Ising model on the stuffed honeycomb lattice: how to share the energy among clusters

The infinite stuffed honeycomb lattice consists of the integer points (x, y), of type A where x − y is divisible by 3 and B elsewhere, with metric R² = x² + xy + y². Each site has a spin σ = ±1, and H = Σ J σᵢσⱼ, counting each pair once, with couplings labelled by symmetry class.

class | R² | example | pairs per site
1 | 1 | (0,0) to (1,0), A–B | 2
1′ | 1 | (1,0) to (0,1), B–B | 1
2 | 3 | (2,0) to (0,1), B–B | 2

Bound the ground-state energy per site, E₀, for (J₁, J₁′, J₂) = (3, 1, 1), (1, 1, 1) and (4, −1, 3).

With spatial averages C = ⟨σᵢσⱼ⟩, the energy per site is E = 2J₁C₁ + J₁′C₁′ + 2J₂C₂. If a cluster's energy ε averages to E over its symmetry images, then E₀ ≥ min ε. Equal shares divide each coefficient by the number of such terms in the cluster. Optimized shares, from a linear program, move weight between terms that are congruent under the lattice's symmetries. Consistent marginals also allow differences of congruent products that are not in H, which average to zero too. Every bound is checked exactly on all states. The clusters need not be nested, and a site's letter also stands for its value.

sites | cluster | terms in C₁, C₁′, C₂ | states up to symmetry
7 | a (1,0), b (2,0), c (0,1), d (1,1), e (2,1), f (0,2), g (1,2) | 6, 6, 6 | 26
8 | a (1,−1), b (0,0), c (1,0), d (2,0), e (−1,1), f (0,1), g (1,1), k (0,2) | 8, 5, 6 | 84
9 | a (0,−1), b (1,−1), c (−1,0), d (0,0), e (1,0), f (2,0), g (−1,1), k (0,1), l (0,2) | 6, 8, 10 | 272
13 | a (0,−2), b (2,−2), c (0,−1), d (1,−1), e (−2,0), f (−1,0), g (0,0), k (1,0), l (2,0), m (−1,1), o (0,1), p (−2,2), r (0,2) | 6, 12, 18 | 860

The 7-site cluster can be checked by hand. The table below lists its states up to symmetry and a flip of all spins, with their sums of the terms in C₁, C₁′, C₂, and their energies.
For (3, 1, 1), equal shares for (C₁, C₁′, C₂) are (1, 1/6, 1/3), which gives ε₁ ≥ −3.
For (1, 1, 1), equal shares are (1/3, 1/6, 1/3), which gives ε₂ ≥ −5/3.
For (4, −1, 3), equal shares are (4/3, −1/6, 1), which gives ε₃ ≥ −5.

abcdefg | sums of its terms | 6ε₁ | 6ε₂ | 6ε₃
+++++++ | 6, 6, 6 | 54 | 30 | 78
++++++− | 4, 2, 2 | 30 | 14 | 42
+++++−− | 2, 2, −2 | 10 | 2 | 2
++++−−+ | 2, −2, 2 | 14 | 6 | 30
++++−−− | 0, 2, −2 | −2 | −2 | −14
+++−+++ | −6, 6, 6 | −18 | 6 | −18
+++−++− | −4, 2, 2 | −18 | −2 | −22
+++−+−− | −2, 2, −2 | −14 | −6 | −30
+++−−−+ | −2, −2, 2 | −10 | −2 | −2
++−+−++ | 2, −2, −2 | 6 | −2 | 6
++−+−+− | 0, −2, −2 | −6 | −6 | −10
++−−−++ | −2, −2, −2 | −18 | −10 | −26
+−−+++− | 0, −6, 6 | 6 | 6 | 42

For (3, 1, 1), take σ = −1 on type A and σ = +1 on type B. Its moments (C₁, C₁′, C₂) are (−1, 1, 1), so E₀ ≤ −3. The table gives a lowest state of each cluster under equal shares, and its lower bounds. Gaps, in brackets, are relative to the ordering energy (a uniformly random configuration’s energy minus this one’s), 3. Consistent marginals gain nothing over optimized shares on these clusters. An entry “same” repeats the bound to its left.

sites | lowest state | equal | optimized
7 | +++−+++ | −3 | same
8 | +−+−+−+− | −58/15 (29%) | −3
9 | +++−+−++− | −51/10 (70%) | −3
13 | ++−−+−+−+−−++ | −20/3 (122%) | −3

So E₀ = −3. On 8 sites equal shares pick +−+−+−+−, which, averaged over the cluster's symmetries, gives ⟨af⟩ = 0 but ⟨ad⟩ = −1, although these are congruent.

For (1, 1, 1), take σ = −1 only where x + y ≡ 0 mod 2 (6-site cell). Its moments are (−1/3, −1/3, −1/3), so E₀ ≤ −5/3. Gaps, in brackets, are relative to the ordering energy, 5/3. Consistent marginals gain nothing over optimized shares on these clusters.

sites | lowest state | equal | optimized
7 | ++−−−++ | −5/3 | same
8 | +−+−+−+− | −28/15 (12%) | −5/3
9 | +−++−+−−+ | −28/15 (12%) | −5/3
13 | ++−−+−+−+−−++ | −8/3 (60%) | −5/3

So E₀ = −5/3. On 8 sites equal shares pick +−+−+−+−, which gives ⟨bc⟩ = 0 but ⟨ab⟩ = −1.

For (4, −1, 3), take σ = −1 only where 4x − y ≡ 0, 1, 2, 3, 5, 10 mod 12 (12-site cell). Its moments are (−1/3, 1/3, −1/3), so E₀ ≤ −5. Gaps, in brackets, are relative to the ordering energy, 5. Consistent marginals gain nothing over optimized shares on these clusters.

sites | lowest state | equal | optimized
7 | +++−+−− | −5 | same
8 | ++−−+−+− | −31/5 (24%) | −5
9 | +++−+−++− | −73/10 (46%) | −5
13 | ++−−+−+−+−−++ | −10 (100%) | −5

So E₀ = −5.

The linear programs for the two largest clusters took 0.1 s on 9 sites and 0.2 s on 13 sites.